A correlation in the repulsive lattice gas on a three-dimensional net with coordination 3 and 4

The infinite net has sites A, B, C and D in each cell (x,y,z). The bonds are A–B, A–B(1,0,0), A–D(0,0,−1), B–C, B–C(0,−1,0), C–D, C–D(−1,0,0) and their translates, where a bare letter means cell 0. Each site holds n = 0 or 1 particles. The Boltzmann weight has a factor (1/4)^(nᵢnⱼ) for each bond and 4^nᵢ for each site. Bound ⟨nᵢnⱼ⟩ on sites C and D(−1,0,0), averaged over the lattice's symmetries, in any periodic Gibbs state.

Bounds are rounded outwards (lower ones down, upper ones up), and the gaps between them come from the printed numbers.

Averaging over lattice symmetries keeps a state Gibbs. In a Gibbs state any finite set of free sites has Boltzmann probabilities given its boundary (the Dobrushin–Lanford–Ruelle equations), but the boundary's distribution is unknown. So any quantity's average lies between its least and greatest conditional mean, and terms that average to zero by symmetry may be added to it first. The tables give these conditional means, with one boundary state for each distinct row of means, and in each ⟨X⟩ is the wanted average.

Let site 0 = B be free, with the boundary 1 = A, 2 = A(−1,0,0), 3 = C, 4 = C(0,−1,0). Take X = (n₀n₁ + n₀n₂)/2, Y = n₀ and V = (n₃ + n₄)/2. By symmetry ⟨Y⟩ = ⟨V⟩.
boundary | odds 0:1 | X | Y | V | X − (2/13)(Y − V)
0000 | 1:4 | 0 | 4/5 | 0 | −0.123
0001 | 1:1 | 0 | 1/2 | 1/2 | 0
0011 | 4:1 | 0 | 1/5 | 1 | 0.123
0100 | 1:1 | 1/4 | 1/2 | 0 | 0.173
0101 | 4:1 | 1/10 | 1/5 | 1/2 | 0.146
0111 | 16:1 | 1/34 | 1/17 | 1 | 77/442
1100 | 4:1 | 1/5 | 1/5 | 0 | 0.169
1101 | 16:1 | 1/17 | 1/17 | 1/2 | 0.127
1111 | 64:1 | 1/65 | 1/65 | 1 | 0.167
X is least at 0000, 0001 and 0011, so ⟨X⟩ ≥ 0. X − (2/13)(Y − V) is greatest at 0111, so ⟨X⟩ ≤ 77/442.

Let sites 0 = A and 1 = B be free, with the boundary 2 = B(1,0,0), 3 = D(0,0,−1), 4 = A(−1,0,0), 5 = C, 6 = C(0,−1,0). Take X = n₀n₁, Y = n₁, V = (n₂ + n₅ + n₆)/3 and W = n₁n₄. By symmetry ⟨Y⟩ = ⟨V⟩ and ⟨X⟩ = ⟨W⟩.
boundary | odds 00:01:10:11 | X | Y | V | W | X − (1/28)(Y − V) − (1/56)(X − W) | X − (3/22)(Y − V) − (1/4)(X − W)
00000 | 1:4:4:4 | 4/13 | 8/13 | 0 | 0 | 0.280 | 21/143
00001 | 1:1:4:1 | 1/7 | 2/7 | 1/3 | 0 | 0.142 | 0.114
00011 | 4:1:16:1 | 1/22 | 1/11 | 2/3 | 0 | 0.065 | 0.113
00100 | 1:1:4:1 | 1/7 | 2/7 | 0 | 2/7 | 0.135 | 0.140
00101 | 4:1:16:1 | 1/22 | 1/11 | 1/3 | 1/11 | 0.055 | 0.090
00111 | 16:1:64:1 | 1/82 | 1/41 | 2/3 | 1/41 | 0.035 | 0.103
01000 | 1:4:1:1 | 1/7 | 5/7 | 0 | 0 | 0.115 | 0.010
01001 | 4:4:4:1 | 1/13 | 5/13 | 1/3 | 0 | 0.074 | 0.051
01011 | 16:4:16:1 | 1/37 | 5/37 | 2/3 | 0 | 0.046 | 0.093
01100 | 4:4:4:1 | 1/13 | 5/13 | 0 | 5/13 | 0.069 | 0.101
01101 | 16:4:16:1 | 1/37 | 5/37 | 1/3 | 5/37 | 0.036 | 0.081
01111 | 64:4:64:1 | 1/133 | 5/133 | 2/3 | 5/133 | 0.031 | 0.101
10000 | 1:4:1:1 | 1/7 | 5/7 | 1/3 | 0 | 0.127 | 0.055
10001 | 4:4:4:1 | 1/13 | 5/13 | 2/3 | 0 | 0.086 | 0.096
10011 | 16:4:16:1 | 1/37 | 5/37 | 1 | 0 | 0.057 | 0.138
10100 | 4:4:4:1 | 1/13 | 5/13 | 1/3 | 5/13 | 0.081 | 21/143
10101 | 16:4:16:1 | 1/37 | 5/37 | 2/3 | 5/37 | 0.048 | 0.127
10111 | 64:4:64:1 | 1/133 | 5/133 | 1 | 5/133 | 0.042 | 0.146
11000 | 4:16:1:1 | 1/22 | 17/22 | 1/3 | 0 | 107/3696 | −0.026
11001 | 16:16:4:1 | 1/37 | 17/37 | 2/3 | 0 | 0.034 | 0.049
11011 | 64:16:16:1 | 1/97 | 17/97 | 1 | 0 | 0.040 | 0.120
11100 | 16:16:4:1 | 1/37 | 17/37 | 1/3 | 17/37 | 0.030 | 0.118
11101 | 64:16:16:1 | 1/97 | 17/97 | 2/3 | 17/97 | 0.031 | 0.119
11111 | 256:16:64:1 | 1/337 | 17/337 | 1 | 17/337 | 0.038 | 0.144
X − (1/28)(Y − V) − (1/56)(X − W) is least at 11000, so ⟨X⟩ ≥ 107/3696. X − (3/22)(Y − V) − (1/4)(X − W) is greatest at 00000 and 10100, so ⟨X⟩ ≤ 21/143.

Using every such identity gives a linear program for the boundary states' probabilities. Each row below adds one set of free sites, which replaces any that it contains. Gaps are relative to |⟨nᵢnⱼ⟩|, which is 0.0865 at the last row's midpoint.
region added | unknowns | ⟨nᵢnⱼ⟩ ≥ | ⟨nᵢnⱼ⟩ ≤ | gap | time
each single site | 15 | 0.022 | 0.157 | 156% | 0.01 s
D(0,0,−1), A | 16 | 0.033 | 0.145 | 129% | <0.01 s
A, B | 31 | 0.054 | 0.130 | 88% | 0.01 s
C(0,−1,0), B | 55 | 0.054 | 0.121 | 77% | 0.02 s
A, A(1,0,0), B(1,0,0) | 61 | 0.059 | 0.111 | 60% | 0.03 s
D(0,0,−1), A, B | 102 | 0.065 | 0.109 | 51% | 0.04 s
D(0,0,−1), A, A(1,0,0), B(1,0,0) | 120 | 0.066 | 0.108 | 49% | 0.04 s
D(0,0,−1), D(1,0,−1), A, A(1,0,0), B(1,0,0) | 84 | 0.066 | 0.108 | 49% | 0.04 s
D(0,0,−1), C(1,0,−1), D(1,0,−1), A, A(1,0,0), B(1,0,0) | 82 | 0.067 | 0.108 | 47% | 0.05 s
D(0,0,−1), C(1,0,−1), D(1,0,−1), A, B, A(1,0,0), B(1,0,0) | 600 | 0.075 | 0.098 | 27% | 2 s

In row 9, the range is [0.015, 0.166] from one region and its own symmetries alone, [0.063, 0.118] with identities between single sites and [0.067, 0.108] with those between pairs. The largest shifts, in total variation, that each neighbour alone can cause in a site's distribution sum to as much as 4×3/10 = 1.20, so Dobrushin's criterion does not apply. With the weight (1/4)^(nᵢnⱼ) changed to w^(nᵢnⱼ), row 9 gives [0.013, 0.043] at w = 1/10, [0.032, 0.071] at w = 1/6, [0.152, 0.183] at w = 2/5 and [0.302, 0.314] at w = 3/5.